Tangent bounds for a 2D quantum dot with 19 electrons (10 up, 9 down) at coupling 1/2

In the 2D continuum and in oscillator units, 19 electrons (10 up, 9 down) have H = Σ (pᵢ² + rᵢ²)/2 + Σ 1/(2rᵢⱼ), with 171 pairs. Bound the lowest energy E.

Final and intermediate bounds are rounded outwards (lower ones down, upper ones up), with their coefficients rounded in the safe direction. Gaps come from the printed bounds.

1. No repulsion. The shells hold 1, 2, 3, 4 up and 1, 2, 3, 3 down, with 37 quanta in all, so E ≥ 37 + 19 = 56.

2. One tangent. 1/r is convex in r², so 1/r ≥ 3/(2d) − r²/(2d³) for any d > 0, which leaves a solvable oscillator. The sum of rᵢⱼ² is the particle number times the sum of squared distances from the centre of mass, so only the relative modes soften, to a frequency Ω. Here Ω² = 1 − 9.5/d³ and the constant is 128.25/d. Filling shells, the relative modes give at least 55Ω. At and near the optimized d:
d = 2.5: Ω = √(1 − 9.5/2.5³) ≥ 0.6260 and E ≥ 1 + 55·0.6260 + 128.25/2.5 = 86.73
d = 2.8: Ω = √(1 − 9.5/2.8³) ≥ 0.7531 and E ≥ 1 + 55·0.7531 + 128.25/2.8 ≥ 88.22
d = 3.5: Ω = √(1 − 9.5/3.5³) ≥ 0.8822 and E ≥ 1 + 55·0.8822 + 128.25/3.5 ≥ 86.16

3. A determinant. Fill the unit oscillator's orbitals, labelled by right and left circular quanta: (0,0) (1,0) (0,1) (2,0) (1,1) (0,2) (3,0) (2,1) (1,2) (0,3) for spin up; (0,0) (1,0) (0,1) (2,0) (1,1) (0,2) (3,0) (2,1) (0,3) for spin down. The pair distribution follows from the form factors ⟨a|e^(ik·r)|b⟩, quoted without e^(−x/2), where x = k²/2. Each mode contributes the Laguerre polynomial Lₙ(y) on the diagonal, and the squared modulus (m!/n!)y^(n−m)[Lₘ^(n−m)(y)]² between m < n quanta, with y = x/2.
The diagonal form factors sum to 19 − 37x/2 + 35x²/8 − 13x³/48, whose square is 361 − 703x + 1017x²/2 − 1033x³/6 + 5599x⁴/192 − 455x⁵/192 + 169x⁶/2304.
Exchange removes the sum of all squared moduli, 10 + 10x² − 5x³ + 25x⁴/12 − x⁵/3 + x⁶/36 (spin up) and 9 + 27x²/4 − 2x³ + 151x⁴/192 − 19x⁵/192 + 25x⁶/2304 (spin down).
Halving the rest, Σ⟨e^(ik·rᵢⱼ)⟩ = (171 − 703x/2 + 1967x²/8 − 991x³/12 + 631x⁴/48 − 31x⁵/32 + 5x⁶/288)e^(−x). By Fourier transformation, xʲe^(−x) adds to ⟨rˢ⟩ the Gaussian's value times (−s/2)(1 − s/2)…(j − 1 − s/2).
In Σ⟨1/rᵢⱼ⟩ the powers of x count as 1, 1/2, 3/4, 15/8, … times √(π/2), which gives (171 − 703/4 + 5901/32 − 4955/32 + 22085/256 − 29295/1024 + 5775/2048)·√(π/2) ≤ 106.90.
No particle can lose a quantum, so the centre of mass is in its ground state, and the relative motion has the oscillator energy 37 + 18 = 55, half of it kinetic.

4. The upper bound. Stretching only the relative coordinates by t gives ⟨H⟩ ≤ 1 + 55/(2t²) + 55t²/2 + 53.45/t. At t = 1.22, E ≤ 104.22.

Result: 88.22 ≤ E ≤ 104.22. The gap is 33.2% of the trial energy's rise above step 1, 48.22. The trial state's pairs have an rms distance of 1.22·√(19·55/171) ≈ 3.02 and a mean 1/r of 0.512, where step 2's tangent at d = 2.8 credits them with 0.328.

The single tangent and the same determinant at other couplings, with gaps relative to the upper bound's rise above 56:
Coupling 0.1: 62.811 ≤ 1 + 55·√(1 − 1.9/2.55³) + 25.65/2.55 ≤ E ≤ 1 + (55/2)(1.05² + 1/1.05²) + 10.69/1.05 ≤ 66.444, a gap of 34.8%
Coupling 0.3: 75.857 ≤ 1 + 55·√(1 − 5.7/2.7³) + 76.95/2.7 ≤ E ≤ 1 + (55/2)(1.14² + 1/1.14²) + 32.07/1.14 ≤ 86.031, a gap of 33.9%
Coupling 0.75: 102.92 ≤ 1 + 55·√(1 − 14.25/3³) + 192.375/3 ≤ E ≤ 1 + (55/2)(1.3² + 1/1.3²) + 80.175/1.3 ≤ 125.43, a gap of 32.4%
Coupling 1.25: 130.18 ≤ 1 + 55·√(1 − 23.75/3.3³) + 320.625/3.3 ≤ E ≤ 1 + (55/2)(1.46² + 1/1.46²) + 133.625/1.46 ≤ 164.05, a gap of 31.3%
Coupling 2.5: 190.07 ≤ 1 + 55·√(1 − 47.5/3.85³) + 641.25/3.85 ≤ E ≤ 1 + (55/2)(1.76² + 1/1.76²) + 267.25/1.76 ≤ 246.91, a gap of 29.8%

Second case. 19 electrons (10 up, 9 down) have H = Σ (pᵢ² + rᵢ²)/2 + Σ 4/rᵢⱼ, with 171 pairs.

1. No repulsion. As in the last case.

2. One tangent. Here Ω² = 1 − 76/d³ and the constant is 1026/d. Filling shells, the relative modes give at least 55Ω. At and near the optimized d:
d = 4.4: Ω = √(1 − 76/4.4³) ≥ 0.3283 and E ≥ 1 + 55·0.3283 + 1026/4.4 ≥ 252.2
d = 5.5: Ω = √(1 − 76/5.5³) ≥ 0.7370 and E ≥ 1 + 55·0.7370 + 1026/5.5 ≥ 228.0

3. A determinant. As in the last case.

4. The upper bound. Stretching only the relative coordinates by t gives ⟨H⟩ ≤ 1 + 55/(2t²) + 55t²/2 + 427.6/t. At t = 2, E ≤ 331.7.

Result: 252.2 ≤ E ≤ 331.7. The gap is 28.8% of the trial energy's rise above step 1, 275.7. The trial state's pairs have an rms distance of 2·√(19·55/171) ≈ 4.94 and a mean 1/r of 0.313, where step 2's tangent at d = 4.4 credits them with 0.198.

The single tangent and the same determinant at other couplings, with gaps relative to the upper bound's rise above 56:
Coupling 0.8: 105.75 ≤ 1 + 55·√(1 − 15.2/3³) + 205.2/3 ≤ E ≤ 1 + (55/2)(1.32² + 1/1.32²) + 85.52/1.32 ≤ 129.49, a gap of 32.3%
Coupling 2.4: 185.60 ≤ 1 + 55·√(1 − 45.6/3.8³) + 615.6/3.8 ≤ E ≤ 1 + (55/2)(1.74² + 1/1.74²) + 256.56/1.74 ≤ 240.80, a gap of 29.9%
Coupling 6: 325.3 ≤ 1 + 55·√(1 − 114/4.95³) + 1539/4.95 ≤ E ≤ 1 + (55/2)(2.3² + 1/2.3²) + 641.4/2.3 ≤ 430.6, a gap of 28.1%
Coupling 10: 452.1 ≤ 1 + 55·√(1 − 190/5.8³) + 2565/5.8 ≤ E ≤ 1 + (55/2)(2.7² + 1/2.7²) + 1069/2.7 ≤ 601.2, a gap of 27.3%
Coupling 20: 712.1 ≤ 1 + 55·√(1 − 380/7.3³) + 5130/7.3 ≤ E ≤ 1 + (55/2)(3.4² + 1/3.4²) + 2138/3.4 ≤ 950.2, a gap of 26.6%